An electron in a disc with a magnetic field and a flux line: local-energy bounds

In effective atomic units, H = ½(−i∇ + A)² acts in the 2D continuum region r < 3, with ψ = 0 at r = 3. The vector potential A_φ = ½r + 0.25/r describes a uniform field B = 1 and a line of 0.25 flux quanta at the centre. States go as e^(imφ). The wave function is regular at r = 0. Bound E, the lowest level with m = 0, from both sides. Levels are counted within that sector.

Bounds, including intermediate ones, are rounded outwards (lower ones down, upper ones up). Gaps and shortfalls come from the printed numbers.

Here ½(m/r + A_φ)² = 0.03125/r² + 0.125 + 0.125r², so the kinetic energy has angular momentum 1/4. Since 0.125 + 0.125r² ≥ 0.125, and the lowest level without it is at least 0.4296, E ≥ 0.5546.

Put r = 3x and write the radial function as r^(1/4) f(x). On 0 < x < 1,
  Hf = [−4x f″ − 6f′ + (9x + 81x³)f]/(72x).
The boundary condition is f(1) = 0. If f > 0 inside, E lies between the extremes of the local energy e = Hf/f (Barta). For e to stay finite, f needs f′(0) = 0 and f″(1) = −(3/2)f′(1).

For f = a₀ + a₁x + a₂x² + a₃x³ that means a₁ = 0, a₀ + a₁ + a₂ + a₃ = 0 and 3a₁ + 10a₂ + 21a₃ = 0, so f = 11 − 21x² + 10x³ = (1 − x)(11 + 11x − 10x²). Then e = (173 + 33x + 267x² + 297x³ − 270x⁴)/(264 + 264x − 240x²), which is least near x = 0.14 and greatest at x = 1, so 0.61 ≤ E ≤ 125/72.

Degree 4 allows:
  f = (1 − x)(7 + 7x − 20x² + 10x³) = 7 − 27x² + 30x³ − 10x⁴,
  f′ = −54x + 90x² − 40x³,
  f″ = −54 + 180x − 120x²,
  72x·Hf = 603x − 1260x² + 1044x³ + 270x⁴ − 2277x⁵ + 2430x⁶ − 810x⁷,
  e = (67 − 73x + 43x² + 73x³ − 180x⁴ + 90x⁵)/(56 + 56x − 160x² + 80x³).
Expand both polynomials in x^j(1 − x)^(5 − j):
j | numerator | denominator | ratio
0 | 67 | 56 | 1.196
1 | 262 | 336 | 0.780
2 | 421 | 624 | 0.675
3 | 434 | 496 | 0.875
4 | 138 | 184 | 0.750
5 | 20 | 32 | 0.625
The denominators are positive, so f has no other zero and e is a weighted mean of the ratios. Rows 5 and 0, rounded outwards, prove 0.625 ≤ E ≤ 1.197.

Degree 6 does better:
  f = (1 − x)(6 + 6x − 9x² − 9x³ + 14x⁴ − 4x⁵) = 6 − 15x² + 23x⁴ − 18x⁵ + 4x⁶,
  f′ = −30x + 92x³ − 90x⁴ + 24x⁵,
  f″ = −30 + 276x² − 360x³ + 120x⁴,
  72x·Hf = 354x − 1305x³ + 1980x⁴ − 1632x⁵ − 162x⁶ + 1899x⁷ − 1458x⁸ + 324x⁹,
  e = (118 + 118x − 317x² + 343x³ − 201x⁴ − 255x⁵ + 378x⁶ − 108x⁷)/(144 + 144x − 216x² − 216x³ + 336x⁴ − 96x⁵).
Expand both polynomials in x^j(1 − x)^(7 − j):
j | numerator | denominator | ratio
0 | 118 | 144 | 0.8194
1 | 944 | 1152 | 0.8194
2 | 2869 | 3672 | 0.7813
3 | 4658 | 5904 | 0.7890
4 | 4491 | 5232 | 0.8584
5 | 2278 | 2640 | 0.8629
6 | 586 | 744 | 0.7876
7 | 76 | 96 | 0.7917
Rows 2 and 5 prove 0.7813 ≤ E ≤ 0.8629. Subdivision sharpens that to 0.7915 ≤ E ≤ 0.8301, with e least near x = 0.992.

The next level in the sector is Δ ≈ 1.61 higher. Polynomials fitted to flatten e about a numerical solution's energy, checked exactly, give:
degree | lower | upper | gap/Δ | seconds
5 | 0.75 | 0.89 | 0.087 | 0.008
7 | 0.808 | 0.820 | 0.0075 | 0.01
9 | 0.81340 | 0.81377 | 2.3e-4 | 0.02
11 | 0.813572 | 0.813587 | 9.3e-6 | 0.02
14 | 0.813579502 | 0.813579577 | 4.7e-8 | 0.04

At E ≈ 0.8136 the eigenfunction's series begins 1 − 2.48x² + 2.83x⁴, and f/6 begins 1 − 2.5x² + 3.83x⁴ − 3x⁵. The printed f of degree 6 has ⟨r⟩ ≈ 1.267, against 1.262 for the eigenfunction (both uncertified). Its bounds are 0.024 Δ apart, while its mean energy is only 2.3e-5 Δ above E (from unrounded values). The comparison bound falls short of the best upper bound by 0.16 Δ (potential's minimum).

Local-energy bounds on the same level with ∂ψ/∂r = −σψ at r = 3:
σ | lower | upper
0 | 0.6590 | 0.6591
0.3 | 0.6937 | 0.6938
3 | 0.7758 | 0.7759
∞ (ψ = 0) | 0.8135 | 0.8136